Two qubits with XY exchange, and two modes with transverse and anisotropic coupling

With Pauli matrices X, Y, Z and untruncated oscillators a and b, in units of a's quantum,
H = 0.5Z₁ + Z₂ + 0.25(X₁X₂ + Y₁Y₂) + a†a + 0.5b†b + 0.6(X₁ − X₂)(a + a†) + [(0.4X₂ + 0.2iY₂)b† + h.c.].
Bound the ground energy E from below, by sums of squares and by constraints on the ground state's moments.

Bounds are rounded outwards (lower ones down, upper ones up). Gaps and percentages come from the printed numbers, unless stated otherwise.

H is real and commutes with Z₁Z₂(−1)^(a†a + b†b). A Ritz state with up to 16 quanta gives E ≤ −2.38539559, which is S ≈ 0.885 below the uncoupled level at −1.500. Dropping the squares A†A with A = 0.6(X₁ − X₂) + a and 0.5A†A with A = 0.8X₂ + 0.4iY₂ + b leaves −1.12 + 0.5Z₁ + 1.32Z₂ + 0.97X₁X₂ + 0.25Y₁Y₂, so E ≥ −3.0773, a gap of 0.78 S.

Any other squares A†A may be dropped too, if what remains acts on the qubits alone. Letting A combine a, a†, b, b† and qubit operators of the same symmetry gives −2.4718, closing 88% of that gap. Further terms in A, the best pair first, with the runners-up in brackets:
X₁X₂a and X₁X₂a†: −2.4382, 92% closed (in their place, the pair with Z₂b would reach about −2.4405 and that with X₁X₂b −2.4429).
Z₂b and Z₂b†: −2.4101, 96% closed (in their place, the pair with X₁X₂b would reach about −2.4108 and that with iX₁Y₂b −2.4185).
X₁X₂b and X₁X₂b†: −2.4015, 98% closed (in their place, the pair with Y₁Y₂a would reach about −2.4031 and that with Z₁Z₂a −2.4035).
Y₁Y₂a and Y₁Y₂a†: −2.3936, 99% closed (in their place, the pair with Z₁Z₂a would reach about −2.3937 and that with Z₁a −2.3945).
iY₁X₂b and iY₁X₂b†: −2.3909, 99% closed (in their place, the pair with iX₁Y₂a would reach about −2.3909 and that with Z₁b −2.3911).

Pruned and rounded, such a certificate is H = R + Σ Qᵢⱼvᵢ†vⱼ, with Q positive semidefinite and given by its lower triangle:
v = (X₁, iY₁, X₂, iY₂, X₁Z₂, iY₁Z₂, a, a†, b, b†),
Q = [0.524; −0.181, 0.093; −0.23, 0.013, 0.908; 0.091, −0.016, −0.503, 0.547; 0.005, −0.01, −0.179, 0.355, 0.281; 0.01, −0.008, 0.141, −0.12, −0.069, 0.034; 0.493, −0.059, −0.551, 0.109, −0.087, −0.014, 0.938; 0.107, −0.059, −0.049, 0.109, 0.087, −0.014, 0, 0.062; 0.044, 0.017, 0.25, 0.033, 0.11, 0.036, 0.041, 0.024, 0.446; −0.044, 0.017, 0.15, −0.167, −0.11, 0.036, −0.024, −0.041, 0, 0.054].
Expanding reproduces H's terms with oscillators, for example:
X₁a: 0.493 + 0.107 = 0.6
X₂a: −0.551 − 0.049 = −0.6
X₂b: 0.25 + 0.15 = 0.4
iY₂b: −0.033 − 0.167 = −0.2
a†a: 0.938 + 0.062 = 1
b†b: 0.446 + 0.054 = 0.5
iY₁a: 0.059 − 0.059 = 0
iY₂a: −0.109 + 0.109 = 0
X₁b: 0.044 − 0.044 = 0
iY₁b: −0.017 + 0.017 = 0
What remains is R = −2.503, so E ≥ −2.503. This short version closes 83% of the first gap.

Allowing every A that is linear in the oscillators is the same as minimizing ⟨H⟩ over moments of degree 2 with all ⟨A†A⟩ ≥ 0, and gives −2.3885. An eigenstate also has ⟨[H, O]⟩ = 0, which that optimum violates. Of the most violated cases, these four gain most, with shares from unrounded bounds:
[H, Z₁X₂a] = 0.6Z₁ − 0.6iY₁X₂ − 0.5iY₁a − Z₁X₂a + 2iZ₁Y₂a − 1.2i(Y₁X₂a² + Y₁X₂a†a) − 0.4(Z₁Z₂ab − Z₁Z₂b†a) has the mean 0.015. Imposed alone, it closes 1.2% of what is left.
[H, Z₁X₂b] = −0.4Z₁ + 0.2Z₁Z₂ − 0.5iY₁b − 0.5Z₁X₂b + 2iZ₁Y₂b − 1.2i(Y₁X₂ab + Y₁X₂a†b) − 0.4(Z₁Z₂b² − Z₁Z₂b†b) has the mean −0.012. Imposed alone, it closes under 1% of what is left.
[H, iY₁a] = −0.6Z₁ + 0.6iY₁X₂ + X₁a − iY₁a − 0.5Z₁X₂a − 1.2(Z₁a² + Z₁a†a) has the mean 0.015. Imposed alone, it closes under 1% of what is left.
[H, X₁a] = −0.6 + 0.6X₁X₂ − X₁a + iY₁a − 0.5iZ₁Y₂a has the mean 0.0033. Imposed alone, it closes under 1% of what is left.
A ground state has ⟨O†[H, O]⟩ ≥ 0 as well, since O cannot lower its energy. The cases that limit the fourth moments are
O = a²: ⟨1.2(X₁a†²a − X₂a†²a) + 2a†²a²⟩ ≤ 0.
O = ab: ⟨0.4X₂a†b†a + 0.2iY₂a†b†a + 0.6(X₁a†b†b − X₂a†b†b) + 1.5a†b†ab⟩ ≤ 0.
O = b²: ⟨0.8X₂b†²b + 0.4iY₂b†²b + b†²b²⟩ ≤ 0.

In the table O runs over the products whose commutator fits the degree, and ⟨Oᵢ†[H, Oⱼ]⟩ is a positive matrix.
constraints | moments | lower bound | gap/S | time
degree 2: squares | 65 | −2.3885 | 0.0035 | 20 ms
and [H, O] | 65 | −2.3876 | 0.0025 | 20 ms
and O†[H, O] | 65 | −2.3876 | 0.0025 | 50 ms
degree 4: squares alone | 291 | −2.3885 | 0.0035 | 0.2 s
and O†[H, O] for O = a², ab, b² | 291 | −2.3876 | 0.0025 | 0.2 s
and [H, O] | 291 | −2.38568 | 3.2e-4 | 0.2 s
and O†[H, O] | 291 | −2.38539563 | 4.5e-8 | 1 s
Squares of degree 4 alone gain nothing, as their quartic terms cannot cancel. The solver's residuals are bounded with the ground state's ‖aᵏψ‖ ≤ 1.2ᵏ and ‖bᵏψ‖ ≤ 1.2ᵏ, which follow from taking those powers for O. Maximizing ⟨H⟩ under the last row's constraints gives E ≤ −2.3853859 with no trial state.

With ⟨H⟩ held below the Ritz bound, the sixth row encloses these moments of the equal mixture of ground states:
moment | first row's optimum (uncertified) | proved
⟨Z₁⟩ | −0.423 | [−0.420, −0.413]
⟨Z₂⟩ | −0.503 | [−0.509, −0.505]
⟨X₁X₂⟩ | −0.742 | [−0.736, −0.730]
⟨Y₁Y₂⟩ | −0.034 | [−0.045, −0.042]
⟨X₁a⟩ | −0.958 | [−0.953, −0.947]
⟨X₂a⟩ | 0.896 | [0.881, 0.888]
⟨X₂b⟩ | −0.593 | [−0.580, −0.576]
⟨iY₂b⟩ | 0.101 | [0.101, 0.103]
⟨a²⟩ | 1.112 | [1.097, 1.104]